Lowest energy at 5 flux quanta per cell in a hexagonal lattice with plane group p3

A spinless charge in the infinite plane has H = (−i∇ − A)² + V, with

V = −0.1 C₁ − 0.05 C₂
C₁ = sin x − sin y − sin(x − y)
C₂ = cos(3x − y) + cos(2x − 3y) + cos(x + 2y)

The coordinates are the phases bᵢ·r of the cell's reciprocal basis, so ∇² = ∂x² + ∂x∂y + ∂y², with energies in units of ħ²b₁²/2m. Reciprocal vectors G = (h, j) have integer entries, and |G|² = h² + hj + j². Lengths are in units of 1/b₁. The field B = curl A is uniform, and B times the cell's area is 2π × 5. Bound the bottom E₀ of the spectrum.

Bounds are rounded outwards (lower ones down, upper ones up) unless marked ≈, and the factors exp(−X/2) and √(1 − exp(−X)) below are rounded up. Percentages come from the printed numbers.

The cell's area is 4π²/√0.75, so B ≈ 0.689161, and without V the Landau levels are (2n + 1)B. Term by term V ≥ −(0.1×3 + 0.05×3) = −0.45, and subdividing the cell proves V ≥ v = −0.299. Hence E₀ ≥ B + v ≥ 0.390. By the diamagnetic inequality, E₀ is also at least its value with no field, which plane waves put above −0.016. To mix the two, let K = (−i∇ − A)² ≥ B and write H = 0.9K + (0.1K + V). The bracket is at least the bottom of −0.1∇² + V, which plane waves put above −0.115. So E₀ ≥ 0.9B − 0.115 ≥ 0.505, better than either.

Let P project on the lowest Landau level. It turns a wave exp(iG·r) into exp(−X/2) times a unitary, with X = |G|²/2B. These are the waves of V and V²:

wave | G² | sum of coefficients' sizes ≤ | X | exp(−X/2) ≤
C₁ | 1 | 3 | 0.726 | 0.696
C₂ | 7 | 3 | 5.08 | 0.079
C₃ = cos x + cos y + cos(x − y) | 1 | 3 | 0.726 | 0.696
C₄ = cos(2x − y) + cos(x − 2y) + cos(x + y) | 3 | 3 | 2.18 | 0.337
C₅ = sin(2x − y) − sin(x − 2y) − sin(x + y) | 3 | 3 | 2.18 | 0.337
C₆ = cos 2x + cos 2y + cos(2x − 2y) | 4 | 3 | 2.90 | 0.235
C₇ = sin 2x − sin 2y − sin(2x − 2y) | 4 | 3 | 2.90 | 0.235
C₈ = sin(3x − 2y) − sin(2x + y) − sin(x − 3y) | 7 | 3 | 5.08 | 0.079
C₉ = sin 3x − sin 3y − sin(3x − 3y) | 9 | 3 | 6.53 | 0.039
C₁₀ = sin(4x − 2y) − sin(2x − 4y) − sin(2x + 2y) | 12 | 3 | 8.71 | 0.013
C₁₁ = sin(4x − y) − sin(3x − 4y) − sin(x + 3y) | 13 | 3 | 9.43 | 0.009
C₁₂ = cos(5x − 4y) + cos(4x + y) + cos(x − 5y) | 21 | 3 | 15.2 | 0.001
C₁₃ = cos(6x − 2y) + cos(4x − 6y) + cos(2x + 4y) | 28 | 3 | 20.3 | 0.001

So ‖PVP‖ ≤ 0.3×0.696 + 0.15×0.079 = 0.22065. Each wave leaks out of the level with amplitude √(1 − exp(−X)), so the squared coupling to higher levels is at most (0.3×0.719 + 0.15×0.997)² ≤ 0.1335. It's also at most ‖PV²P‖, and
V² = 0.01875 + 0.0025 C₂ − 0.01 C₃ + 0.01 C₄ − 0.005 C₅ − 0.005 C₆ + 0.005 C₇ + 0.005 C₈ − 0.005 C₉ − 0.005 C₁₀ + 0.005 C₁₁ + 0.0025 C₁₂ + 0.00125 C₁₃
makes that at most 0.01875 + 0.0075×0.079 + 0.03×0.696 + 0.03×0.337 + 0.015×0.337 + 0.015×0.235 + 0.015×0.235 + 0.015×0.079 + 0.015×0.039 + 0.015×0.013 + 0.015×0.009 + 0.0075×0.001 + 0.00375×0.001 ≤ 0.0646. The two blocks of H are at least B − 0.22065 ≥ 0.4685 and 3B + v ≥ 1.7684. The 2×2 matrix with that diagonal and squared coupling 0.0646 gives E₀ ≥ 0.420, which is no improvement. From above, the level's Gaussian state damps each wave by exp(−X). Centred at (2/3, 4/3)π, where C₁ ≈ 2.60 and C₂ ≈ −1.50, it gives E₀ ≤ 0.564.

The unitaries for (1, 0) and (0, 1) commute up to exp(±2πi × 1/5), so they reduce to 5×5 clock and shift matrices, times phases exp(iθ₁) and exp(iθ₂). Now let P keep N levels. At each θ, Ritz's method gives an upper bound. Any E < (2N + 1)B + v is a lower one if no eigenvalue falls below it on subtracting [PV²P − (PVP)²]/[(2N + 1)B + v − E] (Schur). The best state's energy is stationary in θ, so a grid of half-spacing δ misses it by at most ½Σ|V(G)|(|h| + |j|)²δ² ≈ 1.55δ², an allowance that the lower bounds include.

N | (2N + 1)B + v | E₀ ≥ | E₀ ≤ | width/(B − E₀) | allowance for θ | time
1 | 1.77 | 0.550 | 0.561 | 8.2% | 0.00021 | 1.8 s
2 | 3.15 | 0.5538 | 0.5562 | 1.8% | 0.00021 | 1.3 s
4 | 5.90 | 0.55472 | 0.55551 | 0.59% | 0.00021 | 1.7 s
8 | 11.42 | 0.55487 | 0.55513 | 0.19% | 0.00021 | 4.0 s

So 0.55487 ≤ E₀ ≤ 0.55513, and the lattice lowers the energy by between 0.13403 and 0.13430. The lowest level's upper bound alone finds 96% of the proved 0.13403. At other fields:

flux quanta | B | E₀ | B − E₀
0 | 0 | [−0.016, −0.015] | [0.015, 0.016]
3 | 0.4135 | [0.315, 0.316] | [0.097, 0.099]
5 | 0.689161 | [0.55487, 0.55513] | [0.13403, 0.13430]
10 | 1.3783 | [1.198, 1.199] | [0.179, 0.181]